Lower bounds from smaller clusters, for charges (−1, +1, +3, −3) of masses (3, 2, 1.5, 1) in a plane

Four point charges move in a continuous plane, with H = Σ pᵢ²/2mᵢ + Σᵢ<ⱼ qᵢqⱼ/rᵢⱼ and ħ = 1. Particles 1 to 4 have charges −1, +1, +3, −3 and masses 3, 2, 1.5, 1. E is the bottom of the spectrum, at zero total momentum. Labels such as 12 name groups of particles. Bound E by splitting H.

Bounds are rounded outwards (lower ones down, upper ones up). Gaps, and percentages of them, come from the printed numbers.

If H is split into pieces, E is at least the sum of their ground energies. An attraction −g/r with kinetic energy νk²/2, where the momentum k is conjugate to the separation, has the ground energy −2g²/ν. An isolated pair has ν = 1/mᵢ + 1/mⱼ:
attracting pairs | g | ν | energy alone
12 | 1 | 5/6 | −2.4
13 | 3 | 1 | −18
24 | 3 | 1.5 | −12
34 | 9 | 5/3 | −97.2

Drop the repulsions (14, 23) and divide each particle's kinetic energy equally among its attractions. Rounded down, the pairs get ν₁₂ = 5/12; ν₁₃ = 0.5; ν₂₄ = 0.75; ν₃₄ = 5/6, so E ≥ −2[1/(5/12) + 9/0.5 + 9/0.75 + 81/(5/6)] = −259.20. Better, particle 1 gives 0.22 to 12 and 0.78 to 13; 2 gives 0.17 to 12 and 0.83 to 24; 3 gives 0.31 to 13 and 0.69 to 34; 4 gives 0.05 to 24 and 0.95 to 34. Then ν₁₂ = 0.1583; ν₁₃ = 7/15; ν₂₄ = 0.465; ν₃₄ = 1.41, and E ≥ −2[1/0.1583 + 9/(7/15) + 9/0.465 + 81/1.41] ≥ −204.81.

At zero total momentum p₁ can be eliminated, and any combination Σcₙpₙ with cⱼ − cᵢ = 1 (and c₁ = 0) is conjugate to the separation of i and j. A semidefinite program picks
k₁₂ = p₂ + 0.366p₃ + 0.406p₄, ν₁₂ = 0.292
k₁₃ = 0.532p₂ + p₃ + 0.81p₄, ν₁₃ = 0.727
k₂₄ = −0.603p₂ + 0.193p₃ + 0.397p₄, ν₂₄ = 0.87
k₃₄ = 0.106p₂ − 0.353p₃ + 0.647p₄, ν₃₄ = 1.602
To three decimals, Σνk² is 0.832p₂² + 0.998p₃² + 1.333p₄² + 0.665p₂·p₃ + 0.667p₂·p₄ + 0.666p₃·p₄, and twice the kinetic energy is 0.833p₂² + p₃² + 1.333p₄² + 0.667p₂·p₃ + 0.667p₂·p₄ + 0.667p₃·p₄. Unrounded, the latter minus the former is positive semidefinite. So E ≥ −2[1/0.292 + 9/0.727 + 9/0.87 + 81/1.602] ≥ −153.43.

A triple can also keep part of a repulsion. Each takes a positive part of the kinetic form, which fixes its three ν (rounded here, with their shares of the isolated values; the rest of each is spent in triples that lack that pair). Its energy is at least inf (hφ)/φ for its Hamiltonian h and any φ > 0 (Barta). Here log φ is a polynomial of 255 terms in compactified distances, and Bernstein expansions verify the infimum. With optimized shares:
123: potential −0.57/r₁₂ − 0.12/r₁₃ + 0.12/r₂₃, with ν₁₂ = 0.3920 (47%), ν₁₃ = 0.1167 (12%), ν₂₃ = 0.0953 (8.2%). Its pair 12 alone would have −1.658, and the triple is above −1.734.
124: potential −0.43/r₁₂ − 0.09/r₂₄ + 0.06/r₁₄, with ν₁₂ = 0.3022 (36%), ν₂₄ = 0.1745 (12%), ν₁₄ = 0.0274 (2.1%). Its pair 12 alone would have −1.224, and the triple is above −1.332.
134: potential −2.88/r₁₃ − 4.68/r₃₄ + 2.94/r₁₄, with ν₁₃ = 0.7589 (76%), ν₃₄ = 0.8637 (52%), ν₁₄ = 0.4967 (37%). Its pair 34 alone would have −50.72, and the triple is above −51.344.
234: potential −2.91/r₂₄ − 4.32/r₃₄ + 2.88/r₂₃, with ν₂₄ = 0.9799 (65%), ν₃₄ = 0.8029 (48%), ν₂₃ = 0.3511 (30%). Its pair 34 alone would have −46.49, and the triple is above −47.113.
So E ≥ −1.734 − 1.332 − 51.344 − 47.113 ≥ −101.53.

From above, 200 correlated Gaussians give E ≤ −99.69, in ball arithmetic. Relative to that energy:
pieces | E ≥ | gap | seconds
pairs, equal shares | −259.20 | 160% | –
pairs, tuned shares | −204.81 | 105% | –
pairs, mixed momenta | −153.43 | 54% | 0.03
triples | −101.53 | 1.8% | 260
Thus −101.53 ≤ E ≤ −99.69, from the row for triples. Triples close 97% of the gap that pairs leave.

The rest is uncertified. The triples' own trial energies add up to −100.73, so up to about 43% of their gap comes from bounding them, and the rest from the splitting. With the repulsions dropped, the best triples would give about −150. In the Gaussian state the repulsion is 5.94 (14) and 5.40 (23), or 21% of the pairs' gap of 53.74. Each triple's mean in that state exceeds its bound. The last column is the loss, relative to |E|, of the best splitting without that triple and its copies.
triple | mean | excess, over all copies | loss without it
123 | −1.600 | 0.134 | under 0.5%
124 | −1.214 | 0.118 | under 0.5%
134 | −50.563 | 0.781 | 21%
234 | −46.318 | 0.795 | 17%

The relaxations' optimal ⟨1/r⟩, beside the Gaussian state's:
pairs | coupling | pairs' optimum | triples' optimum | Gaussians
12 | −1 | 13.7 | 5.7 | 4.82
13 | −3 | 16.5 | 4.8 | 2.20
14 | +3 | dropped | 3.7 | 1.98
23 | +3 | dropped | 3.4 | 1.80
24 | −3 | 13.8 | 4.2 | 1.92
34 | −9 | 22.5 | 21 | 21.5